Exactly solvable pieces for the spin-1/2 Heisenberg model on the frustrated bilayer triangular lattice, J = (−1/3, 1, 1/4)

Spins 1/2 sit on the infinite frustrated bilayer triangular lattice. Its 2D cell has two sites (A1, A2), and A1(1,0) is A1 shifted by (1,0) cells. Each cell's 13 bonds form three symmetry classes:
class 1, J₁ = −1/3: A1–A1(1,0), A1–A1(0,1), A1–A1(1,−1), A2–A2(1,0), A2–A2(0,1), A2–A2(1,−1) (in a layer, making separate nets)
class 2, J₂ = 1: A1–A2 (rungs, making dimers)
class 3, J₃ = 1/4: A1–A2(1,0), A1–A2(−1,0), A1–A2(0,1), A1–A2(0,−1), A1–A2(1,−1), A1–A2(−1,1) (diagonals between the layers, making a connected net)
H = Σ J Sᵢ·Sⱼ counts each bond once, with ħ = 1. Bound the ground-state energy per site, e.

Decimal bounds are rounded outwards (lower ones down, upper ones up). Gaps and percentages come from the printed numbers.

Let cₖ be the mean of ⟨S·S⟩ over class k. The classes have 3, 1/2 and 3 bonds per site, so e = −c₁ + (1/2)c₂ + (3/4)c₃. An operator inequality on a small piece, averaged over its symmetry copies, constrains c₁, c₂ and c₃ in any state. Minimizing e under such constraints gives a lower bound. A piece's sites are numbered as listed, and a sum of spins shares its letter with its quantum number.

Single bonds allow −3/4 ≤ c₁, c₂, c₃ ≤ 1/4, so e ≥ −19/16, with the optimum c = (1/4, −3/4, −3/4).

Stars.
(a) On the two-arm star {A1, A2, A2(1,0)}, K = S₂+S₃ and T = S₁+K give S₁·K = (1/2)T(T+1) − (1/2)K(K+1) − 3/8, with minimum −1 at (K, T) = (1, 1/2) (next 0 at (0, 1/2), then 1/2 at (1, 3/2)). Its bonds 1–2 (class 2) and 1–3 (class 3) give c₂ + c₃ ≥ −1, which the last optimum's −3/2 violates.
(b) On the three-arm star {A1, A2, A2(1,0), A2(−1,0)}, K = S₂+S₃+S₄ and T = S₁+K give S₁·K = (1/2)T(T+1) − (1/2)K(K+1) − 3/8, with minimum −5/4 at (K, T) = (3/2, 1) (next −3/4 at (1/2, 0), then 1/4 at (1/2, 1)). Its bonds 1–2 (class 2) and 1–3, 1–4 (class 3) give c₂ + 2c₃ ≥ −5/4, which the last optimum's −9/4 violates.
By c₁ ≤ 1/4, (a) and (b), e = (−c₁) + (1/4)(c₂ + c₃) + (1/4)(c₂ + 2c₃) ≥ −1/4 − 1/4 − 5/16 = −13/16, now at c = (1/4, −3/4, −1/4).

Simplices.
(c) On the triangle {A1, A2, A2(1,0)}, T = S₁+S₂+S₃ gives S₁·S₂ + S₁·S₃ + S₂·S₃ = (1/2)T(T+1) − 9/8, with minimum −3/4 at T = 1/2 (next 3/4 at 3/2). Its bonds 2–3 (class 1), 1–2 (class 2) and 1–3 (class 3) give c₁ + c₂ + c₃ ≥ −3/4, which the last optimum's −3/4 just meets.
They gain nothing, as c = (1/4, −3/4, −1/4) still satisfies all 6 inequalities kept for these pieces. The others aren't listed here.

Complete multipartite pieces.
(d) On the square {A1, A1(1,0), A2, A2(1,0)} (opposite corners first), K = S₁+S₂, L = S₃+S₄ and T = K+L give K·L = (1/2)T(T+1) − (1/2)L(L+1) − (1/2)K(K+1), with minimum −2 at (K, L, T) = (1, 1, 0) (next −1 at (1, 1, 1)). Its bonds 1–3, 2–4 (class 2) and 1–4, 2–3 (class 3) give 2c₂ + 2c₃ ≥ −2, which the last optimum's −2 just meets.
They gain nothing, as c = (1/4, −3/4, −1/4) still satisfies all 36 inequalities kept for these pieces. The others aren't listed here.

Pieces with weighted inner bonds gain nothing, as c = (1/4, −3/4, −1/4) still satisfies all 822 inequalities kept for these pieces, which aren't listed here.

Trial states give upper bounds.
Put A2 down and A1 up in every cell. Then 0 of 6, 1 of 1 and 6 of 6 bonds are antiparallel, so c = (1/4, −1/4, −1/4) and e ≤ −9/16 = −0.5625.
On each antiparallel bond of class 2, with i up and j down, now apply exp(−2iθ SˣᵢSʸⱼ), and write s = sin θ, u = cos θ. These gates commute, and a partner of spin S shortens a site's mean spin by u^(2S). Summing 2S over a site's partners gives m = 1. With g = uᵐ⁻¹, a gated bond's ⟨S·S⟩ is multiplied by gᵢgⱼ + s(gᵢ + gⱼ), and any other's by u^(2S) for each partner that its ends don't share:
  c₁ = (1/4)u²
  c₂ = −1/4 − (1/2)s
  c₃ = −(1/4)u²
At s = 0.29, c ≈ (0.2290, −0.395, −0.2290) and e ≤ −0.5982.

Each row keeps the pieces above it, except in the last column. Gaps run from the exact fractions above to the −0.5982 of the gated state, relative to its magnitude.
pieces added | inequalities kept for these pieces (the strongest for each left side) | e ≥ | gap | e ≥ from these and single bonds
single bonds | 6 | −1.1875 | 99% | −1.1875
stars | 13 | −0.8125 | 36% | −0.8125
simplices | 6 | −0.8125 | 36% | −0.8125
complete multipartite pieces | 36 | −0.8125 | 36% | −0.8125
pieces with weighted inner bonds | 822 | −0.8125 | 36% | −0.8125
The last column also rests on:
  4c₁ + 2c₂ + 4c₃ ≥ −3/2, from equal weights on the 5-site simplex {A1, A2, A1(1,0), A2(1,0), A2(0,1)}
  2c₂ + 4c₃ ≥ −5/2, from equal weights on the complete bipartite graph of 2 + 3 sites {A1, A1(1,0), A2, A2(1,0), A2(0,1)}
  c₁ + 2c₂ + 4c₃ ≥ −9/4, from weights 2 (1–2, 1–3, 1–4) and 1 (3–4) on the tailed triangle {A1, A2(1,0), A2, A2(−1,0)}
  for simplices, e = (7/4)(−c₁) + (1/4)(c₁ + c₂ + c₃) + (1/8)(4c₁ + 2c₂ + 4c₃) ≥ −7/16 − 3/16 − 3/16 = −13/16
  for complete multipartite pieces, e = (−c₁) + (1/8)(2c₂ + 2c₃) + (1/8)(2c₂ + 4c₃) ≥ −1/4 − 1/4 − 5/16 = −13/16
  for pieces with weighted inner bonds, e = (19/16)(−c₁) + (1/8)c₂ + (3/16)(c₁ + 2c₂ + 4c₃) ≥ −19/64 − 3/32 − 27/64 = −13/16
Of the inequalities kept in all rows together, 870 aren't printed above, as no bound in the table needs them.

So −0.8125 ≤ e ≤ −0.5982. The gated state leaves slack 0.0210 in c₁ ≤ 1/4, 0.3760 in (a) and 0.3970 in (b). Multiplied by 1, 1/4 and 1/4, that is 10%, 44% and 46% of the gap of 0.2143. With e ≤ −0.5982, single bonds and the lettered inequalities force c₁ ≥ 0.078; c₃ ≤ 0.036.